13 strictly correlated electrons in a power-law dot with a dome-shaped core

In the continuous plane, 13 electrons have a density ρ that is the sum of a part ∝ (1 − r²/4)³ for r < 2, holding 6, and a part ∝ (1 + r²/100)⁻⁴, holding 7. Pairs at distance d repel with w = exp(−d/5)/d. V is the least mean repulsion of any plan, a joint distribution of the 13 positions with density ρ.

Bounds on V are rounded outwards (lower ones down, upper ones up), and percentages come from the printed numbers unless stated otherwise.

A first bound uses only ∫r²ρ = 6·0.8 + 7·50 = 354.8. As Σ_{i<j} d² = 13Σ|r_i|² − |Σr_i|², the mean d² of the 78 pairs is at most (1/6)·354.8 ≈ 59.1, and since w is falling and convex in d², V is at least 78 times w at that d²: V ≥ 2.1.

Upper bounds. The mean number N(r) within r is 1, 2, … at r = 0.414, 0.607, 0.776, 0.945, 1.14, 1.40, 2.30, 3.45, 4.53, 5.71, 7.20, 9.55. Cut ρ into 2600 thin annuli of equal weight, deal them into 200 equally likely configurations, optimize each one's angles and rotate it at random. Placing electrons at N(r) = t, 1 + t, 2 + t, … for 0 < t < 1 gives V ≤ 16.953, the zigzag t, 2 − t, 2 + t, 4 − t, 4 + t, … gives 16.848, and annealing the deal gives 16.806 (29 s).

Lower bounds. Suppose w ≥ g = u(r) + u(r′) + Σ_{l≤L} K_l(r, r′) cos lθ at all radii and mutual angles θ, where each kernel K_l is positive semidefinite. Summed over all pairs and self-pairs, its term is a sum of squared multipole moments, which average at least those of ρ (zero for l > 0). So V ≥ 12∫ρu + ½∬ρρK₀ − ½Σ∫ρK_l(r, r). A semidefinite program finds g in 20 radial splines, and interval arithmetic checks it everywhere, lowering it slightly where needed. Gaps to the best plan are relative to its repulsion:
L | unknowns | V ≥ | gap | time | g at r = r′ = 1.7
0 | 210 | 11.818 | 30% | 5 s | 0.146
1 | 420 | 15.551 | 7.5% | 10 s | 0.243 + 0.113 cos θ
2 | 630 | 16.515 | 1.7% | 13 s | 0.291 + 0.182 cos θ + 0.037 cos 2θ
3 | 840 | 16.717 | 0.53% | 16 s | 0.308 + 0.207 cos θ + 0.054 cos 2θ + 0.009 cos 3θ
4 | 1050 | 16.726 | 0.48% | 23 s | 0.310 + 0.212 cos θ + 0.059 cos 2θ + 0.011 cos 3θ + 0.001 cos 4θ
6 | 1470 | 16.729 | 0.46% | 35 s | 0.309 + 0.210 cos θ + 0.055 cos 2θ + 0.009 cos 3θ + 0.001 cos 5θ + 0.001 cos 6θ
8 | 1890 | 16.731 | 0.45% | 39 s | 0.310 + 0.211 cos θ + 0.057 cos 2θ + 0.009 cos 3θ + 0.001 cos 4θ + 0.001 cos 5θ + 0.001 cos 6θ
Terms of g under 0.0005 in size are left out.

So 16.731 ≤ V ≤ 16.806. What follows is uncertified. In the best plan, multipole fluctuations account for 5% of the unrounded gap (l = 1), 3% (l = 2) and 3% (l = 3). The rest is any other l, w − g on the plan's pairs, and discretization.

The bound's derivative approximates the Kantorovich potential v = δV/δρ; a trap −v would balance the repulsion. The last three columns are averages over the best plan, for an electron at r and for the count within r:
r | N(r) | ρ | v − v(15) | outward force | distance to nearest neighbour | count's variance
0.18 | 0.20 | 1.9 | 6.89 | 1.2 | 0.78 | 0.2
0.32 | 0.61 | 1.8 | 6.66 | 2.0 | 0.74 | 0.2
0.59 | 1.90 | 1.5 | 5.96 | 3.1 | 0.79 | 0.5
0.81 | 3.21 | 1.2 | 5.24 | 3.3 | 0.84 | 0.2
1 | 4.31 | 0.87 | 4.63 | 3.1 | 0.89 | 0.5
1.4 | 5.99 | 0.32 | 3.53 | 2.3 | 1.1 | 0.02
2.5 | 7.16 | 0.052 | 1.90 | 0.95 | 1.9 | 0.3
3.9 | 8.42 | 0.038 | 1.03 | 0.41 | 3.1 | 0.4
5.4 | 9.75 | 0.024 | 0.593 | 0.21 | 4.5 | 0.3
7.4 | 11.11 | 0.012 | 0.298 | 0.10 | 5.9 | 0.6
11 | 12.35 | 0.0028 | 0.0802 | 0.034 | 8.7 | 0.2
15 | 12.80 | 0.00060 | 0 | 0.011 | 12 | 0.2

How closely the rounded series for g follow w at r = r′ = 1.7:
θ | w | L = 1 | L = 2 | L = 4 | L = 8
15° | 2.062 | 0.352 | 0.499 | 0.574 | 0.570
30° | 0.953 | 0.341 | 0.467 | 0.523 | 0.519
45° | 0.592 | 0.323 | 0.420 | 0.451 | 0.451
60° | 0.419 | 0.300 | 0.364 | 0.375 | 0.379
75° | 0.319 | 0.272 | 0.306 | 0.306 | 0.310
90° | 0.257 | 0.243 | 0.254 | 0.252 | 0.253
105° | 0.216 | 0.214 | 0.212 | 0.212 | 0.212
120° | 0.188 | 0.187 | 0.182 | 0.185 | 0.185
150° | 0.158 | 0.145 | 0.152 | 0.155 | 0.155
180° | 0.149 | 0.130 | 0.146 | 0.147 | 0.148

Each program's dual is a relaxed pair distribution. In any plan 13 + 2⟨Σ_{i<j} cos lθ⟩ is a mean square, but these distributions need to keep it nonnegative only for l ≤ L:
l | L = 1 | L = 2 | L = 4 | L = 8 | plan
1 | 0.8 | 0.2 | 0.4 | 0.4 | 0.4
2 | −129 | 2.0 | 0.9 | 0.9 | 0.5
3 | 46 | −96 | 3.0 | 3 | 2.2
4 | 132 | 73 | 4 | 5 | 5
5 | −32 | 0.7 | 46 | 47 | 21
6 | −74 | 71 | 16 | 8 | 12